The saturation field of the periodic Anderson model on the checkerboard lattice

Spin-½ electrons move on an infinite two-dimensional lattice with sites A and B in each cell. Each site i also has a second orbital, labelled i′. Each cell's bonds, with the far end's cell offset in brackets, are of two types:
  α (sides): A–B, A–B(1,0), B–A(0,1), A–B(1,−1)
  β (diagonals): A–A(1,0), B–B(0,1)
Each site has six bonds.

  H = −Σ_bonds t T_ij + Σ_sites [U₂ d_i′ − v T_ii′],

with T_ij = Σ_σ (c†_iσ c_jσ + h.c.), n_i = n_i↑ + n_i↓ and d_i = n_i↑ n_i↓. Here t = 1, U₂ = 2 and v = 1.5. There are n = 2 electrons per site, or 4 per cell. A field adds −ω times the total Sᶻ. What is the least ω = ω_c at which the state with all spins up is a ground state?

Bounds are rounded outwards (lower ones down, upper ones up), and Lanczos's values of Δ up. Percentages come from the printed bounds.

A lower bound on ω_c. The polarized state cannot hop, and is an eigenstate of H with energy 0 per site. If one flipped spin changes H by Δ, a dilute gas of them wins for ω < −Δ. Apply S⁻_A − S⁻_B, summed over the cells R with phase exp(ik·R) at k = (0, 0). Lanczos's recursion from this state has the diagonal elements 0, 9/41, ≈0.20547, ≈0.85623, ≈0.12031 and squared couplings 20.5, 90407/3362, ≈21.365, ≈25.487. Numbers marked ≈ are rounded from exact fractions, which the later steps use. Two vectors give Δ = 9/82 − √(81/6724 + 20.5) ≤ −4.4192, and further ones −6.7170, −7.5892 and −8.0960.
A larger basis has every configuration, up to translation, that H reaches in a few steps from a flip within one site. With 152 of them, the lowest Δ is about −7.969 at k = (0, 0), −7.930 at (0, π/2), −7.851 at (0, π), −7.937 at (π/3, π/3), −7.819 at (2π/3, 2π/3), −7.800 at (π, π/2) and −7.691 at (π, π). At k = (0, 0) the proved bounds are:
steps | configurations | ω_c is at least
1 | 44 | 6.1935
2 | 152 | 7.9694
3 | 328 | 8.4734
4 | 568 | 8.6928
5 | 872 | 8.8099
The flip can also fall apart. A hole at k = (0, 0) changes H by at most −2.8027, and a distant down electron at k = (0, 0) by at most −6.2720, so ω_c ≥ 9.0747, which is better.

An upper bound. Spread the terms of one cell of H − ωSᶻ − μ Σ (n_i + n_i′) over equivalent places in a cluster operator h, or in several (I, II, …). The whole is then a positive sum of symmetric copies of these, so if all spins up is lowest in each, it is an exact ground state. The table has the least ω for which this was proved, with each type of term's total shared equally and with the shares optimized. In equal sharing, each of several clusters counts once for every symmetric copy that it has per cell. All sites are equivalent. Sites are named by position, so B10 is site B of cell (1,0).
row | sites | bonds | equal weights | optimized | excess over 9.0747 | seconds
(a) | A00 B00; A00 A10 | 1α; 1β | 12.629 | 12.629 | 39% | 0.1
(b) | A01 B10 A11 | 2α 1β | 9.898 | 9.898 | 9.1% | 0.4
(c) | A01 B10 A11 B11 | 4α 2β | 9.080 | 9.080 | 0.058% | 7

Row (a), with sites numbered from 1 as listed, has bonds α 12 in I and β 12 in II. At ω = 12.63 and μ = 0.042, take
  h on I = −2(T_11′ + T_22′)/2 − 4 T_12 + 2.667(d_1′ + d_2′)/2 − 0.056(n_1 + n_2)/2 − 0.056(n_1′ + n_2′)/2 − 16.84(Sᶻ_1 + Sᶻ_2)/2 − 16.84(Sᶻ_1′ + Sᶻ_2′)/2.
  h on II = −(T_11′ + T_22′)/2 − 2 T_12 + 1.333(d_1′ + d_2′)/2 − 0.028(n_1 + n_2)/2 − 0.028(n_1′ + n_2′)/2 − 8.42(Sᶻ_1 + Sᶻ_2)/2 − 8.42(Sᶻ_1′ + Sᶻ_2′)/2.
All spins up has −16.952 and −8.476. With Sᶻ lower by ½, 1, 3/2, … the lowest levels exceed that by about 0.0007, 0.001, 3.98, 8.26, 12.40, 16.84, 25.26, 33.68 on I; 0.0003, 0.0006, 1.99, 4.13, 6.20, 8.42, 12.63, 16.84 on II. So ω_c ≤ 12.63. The table's 12.629 has a separate certificate, not shown, with less rounded coefficients.

Row (b) has bonds α 12 23, β 13. At ω = 9.9 and μ = −1.323, take
  h = −2(T_11′ + T_33′)/2 − T_22′ − 4(T_12 + T_23)/2 − 2 T_13 + 2.667(d_1′ + d_3′)/2 + 1.333 d_2′ + 1.764(n_1 + n_3)/2 + 0.882 n_2 + 1.764(n_1′ + n_3′)/2 + 0.882 n_2′ − 13.2(Sᶻ_1 + Sᶻ_3)/2 − 6.6 Sᶻ_2 − 13.2(Sᶻ_1′ + Sᶻ_3′)/2 − 6.6 Sᶻ_2′.
All spins up has −14.508. The levels exceed that by about 0.0007, 0.002, 0.003, 2.17, 4.98, 7.80, 11.58, 15.37, 19.80, 26.40, 33.00, 39.60. So ω_c ≤ 9.9. The table's 9.898 has a separate certificate.

Row (c) has bonds α 12 14 23 34, β 13 24. At ω = 9.09 and μ = −1.732, take
  h = −3(T_11′ + T_22′ + T_33′ + T_44′)/4 − 4(T_12 + T_14 + T_23 + T_34)/4 − 2(T_13 + T_24)/2 + 4(d_1′ + d_2′ + d_3′ + d_4′)/4 + 3.464(n_1 + n_2 + n_3 + n_4)/4 + 3.464(n_1′ + n_2′ + n_3′ + n_4′)/4 − 18.18(Sᶻ_1 + Sᶻ_2 + Sᶻ_3 + Sᶻ_4)/4 − 18.18(Sᶻ_1′ + Sᶻ_2′ + Sᶻ_3′ + Sᶻ_4′)/4.
All spins up has −11.252. The levels exceed that by about 0.003, 0.005, 0.008, 0.01, 1.23, 3.03, 4.83, 6.63, 9.38, 12.12, 14.87, 18.19, 22.73, 27.28, 31.82, 36.36. So ω_c ≤ 9.09. The table's 9.080 has a separate certificate.

Result: 9.0747 ≤ ω_c ≤ 9.08. So no larger complex can lie more than 0.0053 per flip below the best of the trial states. The upper bound comes from the separate certificate for row (c).